Intermediate Hamiltonians for a Jaffe halo

In the continuum in three dimensions, H = −½∇² + V(r) (ħ = 1, unit mass), with V(r) = −10 ln(1 + 1/r). Bound the lowest level E with ℓ = 2 and with ℓ = 3, by splitting off a solvable Coulomb Hamiltonian H₀ and projecting the rest on N functions. Errors, in brackets, are relative to the binding energy.

Bounds are rounded outwards (lower ones down, upper ones up), and the Sturmians' κ and Z in the safe direction. Errors come from the printed numbers.

Write H = H₀ + W with W > 0. By Cauchy–Schwarz, W ≥ Σ|i⟩(B⁻¹)ᵢⱼ⟨j| for any N functions, where Bᵢⱼ = ⟨i|1/W|j⟩. Bazley takes H₀'s lowest eigenstates, so the levels are bounded below by those of an N×N matrix, but capped at the first level of H₀ that is left out. Ritz's upper bound uses ⟨i|W|j⟩ in place of B⁻¹. Integrals and eigenvalues are enclosed in interval arithmetic, and errors are measured from the middle of a validated node count's interval. The tables give that matrix's lowest eigenvalue, the cap, and the resulting bounds.

For ℓ = 2, −2.98477156 < E < −2.98477155, and the next level is between −1.91676 and −1.91675. The base potential −10.5/r leaves W = 10.5/r − 10 ln(1/r + 1). H₀'s levels begin −49/8, −441/128 and −2.205, and its first two reduced radial functions are r³e^(−7r/2) and (1 − 7r/8)r³e^(−21r/8). In the first, ⟨1/W⟩ ≈ 0.299203, whose inverse 3.34221 replaces ⟨W⟩ ≈ 4.75865. For N = 2, with normalized functions, B ≈ [[0.2992029, −0.1626694], [−0.1626694, 0.8983364]] and B⁻¹ ≈ [[3.70718, 0.671290], [0.671290, 1.23472]].
N | matrix's lowest | cap | lower | Ritz | lower, next level
1 | −2.783 | −441/128 | −3.45 (16%) | −1.36 (54%) | −3.45 (80%)
2 | −2.99345 | −2.205 | −2.9935 (0.29%) | −2.9762 (0.29%) | −2.21 (15%)
3 | −2.99344 | −49/32 | −2.9935 (0.29%) | −2.9768 (0.27%) | −1.9251 (0.44%)
4 | −2.99328 | −9/8 | −2.9933 (0.29%) | −2.9775 (0.24%) | −1.9246 (0.41%)
6 | −2.99298 | −49/72 | −2.9930 (0.28%) | −2.9784 (0.21%) | −1.9245 (0.40%)
The cap sets the lower bound on E at N = 1.

The deeper base −21/r, tuned for N = 6, has the levels −24.5, −441/32 and −8.82. In its lowest state, ⟨1/W⟩ ≈ 0.0326279, whose inverse 30.6486 replaces ⟨W⟩ ≈ 37.3590. For N = 2, with normalized functions, B ≈ [[0.03262793, −0.01218817], [−0.01218817, 0.07188465]] and B⁻¹ ≈ [[32.7210, 5.54791], [5.54791, 14.8518]].
N | matrix's lowest | cap | lower | Ritz | lower, next level
1 | 6.149 | −441/32 | −13.8 (362%) | 12.9 (532%) | −13.8 (620%)
2 | −1.954 | −8.82 | −8.82 (196%) | −1.38 (54%) | −8.82 (360%)
3 | −2.9147 | −49/8 | −6.13 (105%) | −2.86 (4.2%) | −6.13 (220%)
4 | −2.984159 | −4.5 | −4.50 (51%) | −2.9831 (0.056%) | −4.50 (135%)
6 | −2.9847947 | −49/18 | −2.984795 (0.00079%) | −2.984747 (0.00082%) | −2.73 (42%)
The cap sets the lower bound on E at N = 1, 2, 3 and 4.

Bound Coulomb states are not complete, but the Sturmians Sₙ, which are r³ e^(−κr) times Laguerre polynomials orthonormal in the weight 1/r, are. With a base −Z/r, they make H₀ + ½κ² diagonal, with entries κ(n + 3) − Z for n = 0, 1, …. Projecting W on Sₙ/r then proves E ≥ −½κ² if that diagonal plus B⁻¹ is positive, and no omitted entry is negative. Any Z ≥ 10 keeps W positive, and Z is taken about as large as the omitted entries allow. The Ritz column uses its own κ, at which −½κ² is its result. For N = 1, κ = 2.63 and Z = 10.5 give the entries −2.61 and 0.02, and B⁻¹ ≈ 3.35444 lifts the first to 0.74. For N = 2, κ = 2.44326502 and Z = 12.2 give the entries −4.87020494, −2.42693992 and 0.0163251. Then B ≈ [[0.20089505659, −0.029396702091], [−0.029396702091, 0.21719492558]], and the sum [[0.208094867, 0.687333123], [0.687333123, 2.27024775]] has determinant 8.2×10⁻⁸.
N | κ | Z | lower | Sturmian Ritz | time
1 | 2.63 | 10.5 | −3.46 (16%) | −2.83 (5.2%) | 80 ms
2 | 2.44326502 | 12.2 | −2.98477198 (0.000014%) | −2.984725 (0.0016%) | 0.2 s
From below, two Sturmians beat the best result with six bound states.

For ℓ = 3, −2.04285490 < E < −2.04285489, and the next level is between −1.41058 and −1.41057. With the base −10.5/r, H₀'s levels begin −441/128, −2.205 and −49/32, and its first two reduced radial functions are r⁴e^(−21r/8) and (1 − 21r/40)r⁴e^(−21r/10). In the first, ⟨1/W⟩ ≈ 0.689679, whose inverse 1.44995 replaces ⟨W⟩ ≈ 1.94504. For N = 2, with normalized functions, B ≈ [[0.68967882, −0.34645387], [−0.34645387, 1.7099052]] and B⁻¹ ≈ [[1.614252, 0.3270731], [0.3270731, 0.6510979]].
N | matrix's lowest | cap | lower | Ritz | lower, next level
1 | −1.9954 | −2.205 | −2.21 (8.2%) | −1.50 (27%) | −2.21 (57%)
2 | −2.047701 | −49/32 | −2.0478 (0.24%) | −2.0375 (0.26%) | −1.54 (9.2%)
3 | −2.04722 | −9/8 | −2.0473 (0.22%) | −2.0391 (0.18%) | −1.4159 (0.38%)
4 | −2.046803 | −441/512 | −2.0469 (0.20%) | −2.0398 (0.15%) | −1.4158 (0.37%)
6 | −2.04634 | −0.55125 | −2.0464 (0.17%) | −2.0405 (0.12%) | −1.4152 (0.33%)
The cap sets the lower bound on E at N = 1.

The deeper base −20/r, tuned for N = 6, has the levels −12.5, −8 and −50/9. In its lowest state, ⟨1/W⟩ ≈ 0.0683683, whose inverse 14.6267 replaces ⟨W⟩ ≈ 17.0827. For N = 2, with normalized functions, B ≈ [[0.0683683, −0.0234422], [−0.0234422, 0.129625]] and B⁻¹ ≈ [[15.5936, 2.82005], [2.82005, 8.22456]].
N | matrix's lowest | cap | lower | Ritz | lower, next level
1 | 2.127 | −8 | −8.00 (292%) | 4.59 (325%) | −8.00 (467%)
2 | −1.505 | −50/9 | −5.56 (172%) | −1.22 (40%) | −5.56 (294%)
3 | −2.0013 | −200/49 | −4.09 (100%) | −1.972 (3.5%) | −4.09 (190%)
4 | −2.042328 | −25/8 | −3.13 (53%) | −2.0415 (0.066%) | −3.13 (122%)
6 | −2.04285625 | −2 | −2.0428563 (0.000069%) | −2.0428532 (0.000083%) | −2.00 (42%)
The cap sets the lower bound on E at N = 1, 2, 3 and 4.

With Sturmians, the entries are κ(n + 4) − Z. For N = 1, κ = 2.1 and Z = 10.5 give the entries −2.1 and 0, and B⁻¹ ≈ 2.49147 lifts the first to 0.39. For N = 2, κ = 2.02131419 and Z = 12.1 give the entries −4.01474324, −1.99342905 and 0.02788514. Then B ≈ [[0.24518500726, −0.030801405416], [−0.030801405416, 0.25819273087]], and the sum [[0.125863185, 0.493958512], [0.493958512, 1.93857404]] has determinant 9.1×10⁻⁸.
N | κ | Z | lower | Sturmian Ritz | time
1 | 2.1 | 10.5 | −2.21 (8.2%) | −1.984 (2.9%) | 80 ms
2 | 2.02131419 | 12.1 | −2.04285553 (0.000031%) | −2.042839 (0.00078%) | 0.2 s
From below, two Sturmians beat the best result with six bound states.